Weighted clusters for the spin-1 bilinear-biquadratic model on the breathing kagome lattice, J = (0.5, 1), b = −1

Spins 1 sit on the infinite breathing kagome lattice. Its 2D cell has three sites (A1 to A3), and A2(1,−1) is A2 shifted by (1,−1) cells. Each cell's six bonds form two symmetry classes:
class 1, J₁ = 0.5: A1–A2, A1–A3, A2–A3 (making triangles)
class 2, J₂ = 1: A1–A2(1,−1), A1–A3(0,−1), A2–A3(−1,0) (making triangles)
H = Σ J [Sᵢ·Sⱼ + b (Sᵢ·Sⱼ)²] counts each bond once, with b = −1 and ħ = 1. Bound the ground-state energy per site, e.

Bounds are rounded outwards (lower ones down, upper ones up). Gaps and percentages come from the printed numbers.

Let c₁, c₂ be the means of ⟨S·S⟩ over each class and q₁, q₂ those of ⟨(S·S)²⟩ over each class. Then e = 0.5 c₁ + c₂ − 0.5 q₁ − q₂. One bond has S·S = −2, −1, 1 at total spin 0, 1, 2, with levels −3, −1, 0 in class 1; −6, −2, 0 in class 2. Term by term, e ≥ −3 − 6 = −9.0000.

Any state bounds e from above. These repeat a unit along the given cell vectors, perhaps with commuting or disjoint gates on top, so that interval arithmetic can evaluate them on the infinite lattice.
optimized unit | repeated by | e ≤
three unentangled spins | (1,0) (0,1) | −3.2142
one 9-site cluster | (1,1) (1,−2) | −4.2274
two 9-site clusters joined by six 3-site gates | (3,−3) (1,1) | −4.3094

For Anderson's cluster bound, spread one cell's total couplings, 1.5 for c₁, 3 for c₂, −1.5 for q₁ and −3 for q₂, over the matching terms in a cluster, to make an operator W. Averaged over its symmetry copies, ⟨W⟩ = 3e in the ground state, so e ≥ λ/3 for its lowest eigenvalue λ. The weights can be tuned, and other terms added with weights that cancel over equivalent places, since neither changes that average. These are five of 35 clusters tried with tuned weights, each the best trade-off of bound and simplicity in its size range, except III, picked as a weaker contrast:
I, A1 with its four neighbours: A1, A2, A3, A3(0,−1), A2(1,−1)
II, a class-2 triangle with three of its six neighbours: A1, A3(0,−1), A2(1,−1), A2, A3, A1(0,−1)
III, a hexagon: A1, A2, A3(−1,0), A1(−1,0), A2(0,−1), A3(0,−1)
IV, a class-2 triangle with five of its six neighbours: A1, A3(0,−1), A2(1,−1), A2, A3, A1(0,−1), A2(0,−1), A1(1,−1)
V, a class-2 triangle with its six neighbours: A1, A3(0,−1), A2(1,−1), A2, A3, A1(0,−1), A2(0,−1), A1(1,−1), A3(1,−1)

The table has certified lower bounds on e, with the number of free weights in brackets. The gap is from a row's best bound to the best trial state's energy, relative to 2.3094, that state's depth below the infinite-temperature energy −2.
cluster | sites | bonds by class | equal weights | tuned weights | added pair terms | added four-site terms | gap | seconds
I | 5 | 3+3 | −4.8678 | −4.6072 (4) | none free | none free | 13% | 0.1
II | 6 | 4+3 | −4.9803 | −4.6047 (10) | −4.5795 (18) | −4.5786 (30) | 12% | 0.4
III | 6 | 3+3 | −6.8126 | none free | none free | none free | 108% | <0.1
IV | 8 | 7+3 | −4.8807 | −4.5332 (16) | −4.5106 (42) | −4.5037 (180) | 8.4% | 41
V | 9 | 9+3 | −4.8291 | −4.4944 (2) | none free | not run | 8.0% | 1
On V, tuned weights close 64% of the gap from −4.8291 and added pair terms none. The 5 sites of I beat the 6 of III by 2.2054.

Number the sites of V from 1 to 9. Each row's terms share its weight evenly.
for | terms | equal weight | mean in a ground state of that W | tuned weight
c₁ | 1–4, 1–5, 2–6, 2–7, 3–8, 3–9 | 1 | −0.069 | 0.86
c₁ | 4–5, 6–7, 8–9 | 0.5 | −1.803 | 0.64
c₂ | 1–2, 1–3, 2–3 | 3 | −0.665 | 3
q₁ | 1–4, 1–5, 2–6, 2–7, 3–8, 3–9 | −1 | 1.666 | −1.87
q₁ | 4–5, 6–7, 8–9 | −0.5 | 3.803 | 0.37
q₂ | 1–2, 1–3, 2–3 | −3 | 2.651 | −3
Equal weights let q₁ be 1.666 on 1–4 but 3.803 on the equivalent 4–5. Tuning gives these two terms the weights −0.31 and 0.12, and both means become 2.159 in a mixture of the tuned W's lowest states. For total Sᶻ = 0, 1, 2, 3, 4, W's lowest levels are −13.4842, −13.4829, −13.4323, −13.3526, −13.1540, and no other sector goes below the least of them. With these rounded weights, interval Cholesky factorization proves W ≥ −13.4842, so e ≥ −4.4948. The table's −4.4944 comes from a separate certificate, with the weights tuned to seven decimals.

The best lower bound is the table's entry for V with tuned weights, whose certificate isn't printed. So −4.4944 ≤ e ≤ −4.3094, which is 1.0952 to 1.2802 below the unentangled state's −3.2142. Diagonalizing 12 sites with periods (2,−2) (1,1) gives an uncertified −4.4382.
uncertified mean | optimum of cluster V | best trial state | difference × coefficient in e
c₁ | −0.4446 | −0.3253 | 0.0597
c₂ | −0.6466 | −0.6256 | 0.0210
q₁ | 2.1587 | 1.9717 | 0.0935
q₂ | 2.5461 | 2.5353 | 0.0108
The last column adds up to 0.1850, which is cluster V's gap.

Retuning cluster IV, without added terms, at other values of b gives these bounds, beside its uncertified means:
b | e ≥ | c₁ | c₂ | q₁ | q₂
−1.75 | −7.2817 | −0.43 | −0.64 | 2.19 | 2.58
−1.5 | −6.3642 | −0.44 | −0.64 | 2.19 | 2.57
−1.25 | −5.4479 | −0.45 | −0.65 | 2.19 | 2.57
−0.75 | −3.6214 | −0.49 | −0.65 | 2.19 | 2.54
−0.5 | −2.7156 | −0.52 | −0.65 | 2.20 | 2.50
0 | −1.1822 | −0.59 | −0.89 | 1.63 | 1.26
Used as a trial state at another b, the original ground state has energy e + (0.5 q₁ + q₂)(b + 1), which can't be below that row's bound. Since e ≤ −4.3094, b = −0.5 gives 0.5 q₁ + q₂ ≥ (−2.7156 + 4.3094)/0.5 ≥ 3.187 and b = −1.75 gives 0.5 q₁ + q₂ ≤ (−7.2817 + 4.3094)/(−0.75) ≤ 3.964.